The magnetization curve of the spin-1 Heisenberg dimerized J₁–J₂ chain

Each cell n ∈ ℤ has spins aₙ and bₙ of length 1 (ħ = 1), and

H = H₀ − h Sᶻ_total, with H₀ = Σₙ [aₙ·bₙ + 0.5 bₙ·aₙ₊₁ + 0.25 (aₙ·aₙ₊₁ + bₙ·bₙ₊₁)].

Bound M, the ground state's Sᶻ per cell, for h ≥ 0.

Bounds on energies, M and h are rounded outwards (lower ones down, upper ones up). Widths come from the printed bounds.

Let e(h) be the ground-state energy per cell. At h = 2.25, the translates of

K = 0.3 a₁·b₁ + 0.7 a₂·b₂ + 0.4 b₁·a₂ + 0.1 b₂·a₃ + 0.15 a₁·a₂ + 0.1 a₂·a₃ + 0.25 b₁·b₂ − 0.55 aᶻ₁ − 1.55 aᶻ₂ − 0.15 aᶻ₃ − 0.9 bᶻ₁ − 1.35 bᶻ₂

add up to H. The lowest sectors of K begin at −3.035 for total Sᶻ = 1 (45 states), −3.056 for 2 (30), −3.083 for 3 (15) and −3.001 for 4 (5). So e(2.25) ≥ −3.083.

Below, L ≤ e comes in the same way from clusters of up to six spins, with the best added operator that cancels between translates. These are separate certificates, which are not printed, and L(2.25) = −3.0403 improves on the bound from K. A matrix-product state with ⟨H₀⟩ ≤ ε and magnetization m (both rounded safely) gives e ≤ U = ε − hm, rounded up. Reversing all spins shows that M ≥ 0 for h > 0. A ground state at h is a trial state at h′, so (h′ − h)M ≤ U(h) − L(h′), and the best h′ on each side gives the last column. A cluster certificate proves M = 2 for h > 3.126.

h | ε | m | U | L | proved M
0 | −1.99999 | 0 | −1.99999 | −2.00001 | within ±0.00004
0.25 | −1.99999 | 0 | −1.99999 | −2.00001 | 0 to 0.00008
0.5 | −1.99999 | 0 | −1.99999 | −2.00001 | 0 to 0.13
0.75 | −1.8568 | 0.2147 | −2.0178 | −2.03 | 0.07 to 0.35
1 | −1.7663 | 0.3197 | −2.086 | −2.107 | 0.22 to 0.42
1.25 | −1.6705 | 0.4046 | −2.1762 | −2.191 | 0.29 to 0.60
1.5 | −1.3079 | 0.6666 | −2.3078 | −2.325 | 0.46 to 0.94
1.75 | −0.7874 | 1 | −2.5374 | −2.5413 | 0.84 to 1.01
2 | −0.7874 | 1 | −2.7874 | −2.7904 | 0.984 to 1.012
2.25 | −0.7874 | 1 | −3.0374 | −3.0403 | 0.99 to 1.11
2.5 | −0.0253 | 1.3107 | −3.302 | −3.314 | 1.04 to 1.44
2.75 | 0.4706 | 1.5 | −3.6544 | −3.6611 | 1.36 to 1.56
3 | 0.6721 | 1.5672 | −4.0295 | −4.042 | 1.47 to 1.89
3.25 | 2 | 2 | −4.5 | −4.5 | 2

The trial energy −1.99999 exceeds L(0.5) by at most 0.00002, so M ≤ 0.00002/(0.5 − h) below 0.5. For 0 < h ≤ 0.375, this keeps M within 0 to 0.00016. The trial state at h = 0 has, averaged over n, ⟨aₙ·bₙ⟩ = −2.000, ⟨bₙ·aₙ₊₁⟩ = 0.000, ⟨aₙ·aₙ₊₁⟩ = 0.000 and ⟨bₙ·bₙ₊₁⟩ = 0.000.

The trial energy −0.7874 − h exceeds L(1.75) by at most 0.0039 and L(2.25) by at most 0.0029, so 1 − 0.0039/(h − 1.75) ≤ M ≤ 1 + 0.0029/(2.25 − h) in between. For 1.875 ≤ h ≤ 2.125, this keeps M within 0.968 to 1.024, where 1 is 1/2 of saturation. The trial state at h = 1.75 has, averaged over n, ⟨aᶻₙ⟩ = 0.500, ⟨bᶻₙ⟩ = 0.500, ⟨aₙ·bₙ⟩ = −0.954, ⟨bₙ·aₙ₊₁⟩ = 0.055, ⟨aₙ·aₙ₊₁⟩ = 0.278 and ⟨bₙ·bₙ₊₁⟩ = 0.278.

At h = 2, the rows 1.75 and 2.25 give (−2.5413 + 2.7874)/0.25 ≤ M ≤ (−2.7874 + 3.0403)/0.25. That interval depends on the cluster (a run of sites in the order a₁, b₁, a₂, …) as follows. The row a₁…a₃ beats the −3.083 of K on the same cluster, because K has only simple weights and no other added operator.

best of up to three clusters of each length, by the sum of both L | L(1.75) | L(2.25) | M(2) | width, as a part of saturation | time
a₁…b₂ | −2.579 | −3.079 | 0.83 to 1.17 | 17% | 0.1 s
a₁…a₃ | −2.55 | −3.0451 | 0.949 to 1.031 | 4.1% | 0.3 s
first table (up to 6 spins) | −2.5413 | −3.0403 | 0.984 to 1.012 | 1.4% | 2 s

The rounded table can't prove an exactly flat plateau, but it limits how wide one can be. A state of magnetization M has ⟨H₀⟩ ≥ L + hM for every row of the first table. To be a ground state it must lie at or below every trial energy, which is possible only between the fields listed here for chosen values of M.

M | ⟨H₀⟩ ≥ | lowest h | highest h
0 | −2.00001 | 0 | (−1.8568 + 2.00001)/0.2147 ≤ 0.67
1 | −0.7903 | (−0.7903 + 1.3079)/(1 − 0.6666) ≥ 1.55 | (−0.0253 + 0.7903)/(1.3107 − 1) ≤ 2.47